A two-dimensional donor in a disc with a harmonic potential: Temple and Lehmann bounds

In effective atomic units, H = −½∇² − 1/r + 0.03125r² acts in the 2D continuum region r < 3, with ψ = 0 at r = 3. States go as e^(imφ). Enclose E, the second level with m = −3. Levels are counted within that sector.

Bounds, including intermediate ones, are rounded outwards (lower ones down, upper ones up). Gaps and percentages come from the printed numbers.

If E < ρ ≤ E₃, the third level, then (H − E)(H − ρ) ≥ 0. That gives Temple's E ≥ ⟨H⟩ − variance/(ρ − ⟨H⟩) whenever ⟨H⟩ < ρ. The term 0.03125r² is at least 0. Removing the wall at r = 3 lowers every level, to the Coulomb level n = 3 + 5/2 = 11/2, so E₃ ≥ −1²/(2·5.5²) ≥ −0.01653. A share 0.066 of the kinetic energy holds −1/r above its level n = 7/2, −(2/49)/0.066. The other 0.934 sees the empty cavity, whose third level exceeds 9.41, so E₃ ≥ 0.934·9.41 − (2/49)/0.066 ≥ 8.170. The tangent 1/r ≤ (23/32)/r² + 8/23 turns the empty cavity's Bessel order 3 into 11/4. That function's third positive zero exceeds 12.67, so E₃ ≥ 12.67²/18 − 8/23 ≥ 8.570. Rounding down, take ρ = 8.5.

Put r = 3x and write the radial function as r³ f(x). On 0 < x < 1,
  Hf = [−16x f″ − 112f′ − (96 − 81x³)f]/(288x).
The measure is x⁷ dx, and f needs f(1) = 0. The first three basis functions are
  f₁ = 1 − x,  Hf₁ = (1/18)/x + 1/3 + (9/32)x² − (9/32)x³
  f₂ = x − x²,  Hf₂ = −(7/18)/x + 5/9 + (1/3)x + (9/32)x³ − (9/32)x⁴
  f₃ = x² − x³,  Hf₃ = −8/9 + (7/6)x + (1/3)x² + (9/32)x⁴ − (9/32)x⁵
i, j | ⟨fᵢ, fⱼ⟩ | ⟨fᵢ, Hfⱼ⟩ | ⟨Hfᵢ, Hfⱼ⟩
1, 1 | 1/360 | 8047/1330560 | 3105469/142331904
1, 2 | 1/495 | 17803/3706560 | ≈0.0219240981
2, 2 | 1/660 | 210653/51891840 | ≈0.0235413755
1, 3 | 1/660 | 40529/10378368 | ≈0.0219691887
2, 3 | 1/858 | 44897/12972960 | ≈0.0245925587
3, 3 | 1/1092 | 70613/23063040 | ≈0.0264567499

The 2×2 secular equation ε² − 8.10092ε + 11.6131 ≈ 0 has roots 1.8612 and 6.2398 (rounded up), so E ≤ 6.2398. Lehmann's vector, which maximizes the Temple bound, is near
  f = 3f₁ − 2f₂ = 3 − 5x + 2x²,
  Hf = (17/18)/x − 1/9 − (2/3)x + (27/32)x² − (45/32)x³ + (9/16)x⁴,
with ⟨H⟩ = 676205/353808 ≈ 1.9112 and variance 0.3722. Subtracting 0.3722/6.589 ≈ 0.0565 gives E ≥ 1.8547.
The 3×3 secular equation ε³ − 19.6142ε² + 94.9854ε − 115.262 ≈ 0 has roots 1.8604, 4.7730 and 12.981 (rounded up), so E ≤ 4.7730. Lehmann's vector is near
  f = 15f₁ − 36f₂ + 20f₃ = 15 − 51x + 56x² − 20x³,
  Hf = (89/6)/x − 295/9 + (34/3)x + (1045/96)x² − (459/32)x³ + (63/4)x⁴ − (45/8)x⁵,
with ⟨H⟩ = 323111/67248 ≈ 4.805 and variance 0.4979. Subtracting 0.4979/3.695 ≈ 0.135 gives E ≥ 4.670.

More polynomials close the gap, which is given relative to Δ = E₃ − E ≈ 4.02:
functions | Ritz upper | Temple with Ritz's vector | Lehmann lower | gap/Δ | seconds
2 | 6.3 | −9.3 | 1.8 | 1.1 | 0.002
3 | 4.773 | 4.501 | 4.682 | 0.023 | 0.003
4 | 4.773 | 4.551 | 4.694 | 0.020 | 0.004
5 | 4.7510 | 4.7397 | 4.7490 | 5.0e-4 | 0.005
7 | 4.750619 | 4.750499 | 4.750588 | 7.7e-6 | 0.008
9 | 4.75061682 | 4.75061634 | 4.75061668 | 3.5e-8 | 0.01

The lower bound that each floor gives, with three functions (the last is min Hψ/ψ for a polynomial with two nodes):
floor | ρ | Lehmann
free atom | −0.01653 | no bound
shared kinetic energy | 8.17 | 4.6708
inverse-square tangent | 8.57 | 4.6842
local energy | 8.77 | 4.6899
At ρ = 8.5, raising the lower bound from 4.682 to 4.75061668 closes 75% of the 3-function gap.

Local-energy bounds on the same level as the outer wall moves:
outer wall's r | lower | upper
2.1 | 9.9278 | 9.9279
2.7 | 5.8998 | 5.8999
3 | 4.7506 | 4.7507
3.9 | 2.8132 | 2.8133